Two-sided bounds for a Dirac particle in the Hulthén potential

In the continuum in three dimensions (ħ = c = 1, unit mass), the radial Dirac equations are G′ + κG/r = (1 + E − V)F and F′ − κF/r = (1 − E + V)G, with V = −0.19/(e^(0.2r) − 1). The less singular solution is taken at r = 0. Bound the lowest level above −1 for κ = −1 (1s1/2), κ = −2 (2p3/2) and κ = 1 (2p1/2). Errors are relative to the binding energy 1 − E.

Bounds are rounded outwards (lower ones down, upper ones up). Errors come from the printed numbers.

Eliminating F shows that Q = ∫[(G′ + κG/r)²/(1 + E − V) + (1 − E + V)G²] dr vanishes on an eigenfunction. Its denominator is positive for E > −1, as V ≤ 0. Completing the square with any guess y(r) for −F/G gives Q ≥ ∫(1 + y²)(L − E)G² dr, where L = V + (1 − y² + y′ − 2κy/r)/(1 + y²). So E ≥ inf L. Since Q falls as E rises, any G with Q < 0 at a trial energy under 1 puts a level below it (Talman's minimax). Averages are taken in G². From a simple start, and with coefficients from convex optimization, each step adds the term that does best and can be rounded and proved in interval arithmetic, with near ties going to the shorter formula. A few of the others, picked by rank, are compared with it, using unrounded and uncertified optima. The tables give L at a few radii, the lower bound's error, and the time to round and prove it. Errors are measured from the middle of a validated node count's interval.

Take κ = −1 (1s1/2). As V ≥ −0.95/r, E ≥ √(1 − 0.95²) ≥ 0.312 (16%).
1. With y = 0.724, L = V + (0.475824 + 1.448/r)/1.524176 ≥ 0.312, tightest at r = ∞.
2. Adding 1/(2 + r) removes 82% of the error. That gain would be 98% as large with e^(−0.5r) and 10% with r/(0.02 + r). With y = 0.663 + 0.14/(2 + r), y′ + 2y/r = 1.326/r + 0.14(4 + r)/(r(2 + r)²) and L ≥ 0.388, tightest at r ≈ 0.27 and ∞.
3. Adding r e^(−0.5r) removes 94% of the error. That gain would be 99% as large with e^(−r) and 35% with r/(0.2 + r). With y = 0.651 + 0.146/(2 + r) + 0.0325r e^(−0.5r), y′ + 2y/r = 1.302/r + 0.146(4 + r)/(r(2 + r)²) + 0.01625(6 − r)e^(−0.5r) and L ≥ 0.4035, tightest at r ≈ 0.082 and 0.72.
4. Adding r/(1 + r²) removes 39% of the error. That gain would be 79% as large with e^(−0.5r) and 4.7% with r e^(−10r). With y = 0.651 + 0.146/(2 + r) + 0.039r e^(−0.5r) − 0.0056r/(1 + r²), y′ + 2y/r = 1.302/r + 0.146(4 + r)/(r(2 + r)²) + 0.0195(6 − r)e^(−0.5r) − 0.0056(3 + r²)/(1 + r²)² and L ≥ 0.40391, tightest at r ≈ 0.19 and 1.2.
A node count gives 0.40454058 < E < 0.40454059.
step | L(0.04) | L(0.25) | L(0.69) | L(1.5) | L(3) | error | time
1 | 0.408 | 0.406 | 0.405 | 0.402 | 0.398 | 16% | 30 ms
2 | 0.453 | 0.389 | 0.398 | 0.415 | 0.431 | 2.8% | 90 ms
3 | 0.4036 | 0.4036 | 0.4035 | 0.4051 | 0.4159 | 0.17% | 0.2 s
4 | 0.40437 | 0.40394 | 0.40426 | 0.40412 | 0.41273 | 0.11% | 0.3 s
G = r e^(−1.6r) has ⟨V⟩ ≈ −1.42796 and ⟨1.6²/(1.535 − V)⟩ ≈ 0.96282, whose sum is below −0.465, so E ≤ 0.535 (22%). G = r^0.31 e^(−0.941r) has ⟨V⟩ ≈ −2.791430668 and ⟨(0.69/r + 0.941)²/(1.404549 − V)⟩ ≈ 2.195973821, whose sum is below −0.595451, so E ≤ 0.404549 (0.0014%). The Schrödinger equation gives about 0.6388, rest mass included, which these bounds exclude even without the node count.

Take κ = −2 (2p3/2). As V ≥ −0.95/r, E ≥ √(1 − (0.95/2)²) ≥ 0.8799 (198%).
1. With y = 0.253, L = V + (0.935991 + 1.012/r)/1.064009 ≥ 0.8796, tightest at r = ∞.
2. Adding e^(−0.05r) removes 99% of the error. That gain would be 99.9% as large with 1/(20 + r). With y = 0.145 + 0.114e^(−0.05r), y′ + 4y/r = 0.58/r + 0.0057(80/r − 1)e^(−0.05r) and L ≥ 0.9585, tightest at r ≈ 3.6.
3. Adding e^(−0.1r) removes 99% of the error. That gain would be 99% as large with r e^(−0.05r). With y = 0.142 + 0.14913e^(−0.05r) − 0.038458e^(−0.1r), y′ + 4y/r = 0.568/r + 0.0074565(80/r − 1)e^(−0.05r) + 0.0038458(r − 40)e^(−0.1r)/r and L ≥ 0.9596511, tightest at r ≈ 2.5 and 7.3.
A node count gives 0.95965718 < E < 0.95965719.
step | L(1) | L(2.7) | L(4.8) | L(7.8) | L(10) | error | time
1 | 0.9726 | 0.9666 | 0.9599 | 0.9511 | 0.9451 | 198% | 30 ms
2 | 0.9686 | 0.9590 | 0.9588 | 0.9603 | 0.9612 | 2.9% | 0.1 s
3 | 0.9596663 | 0.9596513 | 0.9596532 | 0.9596515 | 0.9596671 | 0.015% | 0.3 s
G = r² e^(−0.49r) has ⟨V⟩ ≈ −0.1534657 and ⟨0.49²/(1.96048 − V)⟩ ≈ 0.1139409, whose sum is below −0.03952, so E ≤ 0.96048 (2.0%). G = r^1.69 e^(−0.42r) has ⟨V⟩ ≈ −0.15711061 and ⟨(0.31/r + 0.42)²/(1.959693 − V)⟩ ≈ 0.11680259, whose sum is below −0.040307, so E ≤ 0.959693 (0.089%).

Take κ = 1 (2p1/2).
1. With y = −0.02 − 1.1e^(−r), y′ − 2y/r = 0.04/r + 1.1(2 + r)e^(−r)/r and L ≥ 0.859, tightest at r ≈ 2.6.
2. Adding r/(1 + r) removes 63% of the error. That gain would be 48% as large with e^(−5r). With y = −0.88 − 0.32e^(−r) + 1.128r/(1 + r), y′ − 2y/r = 1.76/r + 0.32(2 + r)e^(−r)/r − 1.128(1 + 2r)/(1 + r)² and L ≥ 0.883, tightest at r ≈ 0.50, 2.9 and ∞.
3. Adding 1/(5 + r) removes 94% of the error. That gain would be 98% as large with r/(10 + r). With y = −1.97 + 0.19e^(−r) + 2.188r/(1 + r) + 2.0632/(5 + r), y′ − 2y/r = 3.94/r − 0.19(2 + r)e^(−r)/r − 2.188(1 + 2r)/(1 + r)² − 2.0632(10 + 3r)/(r(5 + r)²) and L ≥ 0.89645, tightest at r ≈ 0.24, 1.6 and 4.8.
A node count gives 0.897292 < E < 0.897293.
step | L(0.1) | L(0.86) | L(2.2) | L(4.2) | L(8) | error | time
1 | 1.068 | 0.897 | 0.863 | 0.887 | 0.957 | 37% | 70 ms
2 | 1.080 | 0.890 | 0.885 | 0.888 | 0.906 | 14% | 0.2 s
3 | 0.90415 | 0.89778 | 0.89679 | 0.89656 | 0.89849 | 0.82% | 0.4 s
G = r² e^(−0.75r) has ⟨V⟩ ≈ −0.27168 and ⟨(3/r − 0.75)²/(1.933 − V)⟩ ≈ 0.20454, whose sum is below −0.067, so E ≤ 0.933 (35%). G = r^0.56 e^(−0.368r) has ⟨V⟩ ≈ −0.538270 and ⟨(1.56/r − 0.368)²/(1.9003 − V)⟩ ≈ 0.438539, whose sum is below −0.0997, so E ≤ 0.9003 (2.9%).

Without the node counts, the best bounds above put E(−2) − E(−1) between 0.55510 and 0.55579, and E(1) − E(−2) between −0.0633 and −0.0593, which fixes the sign of this spin–orbit splitting.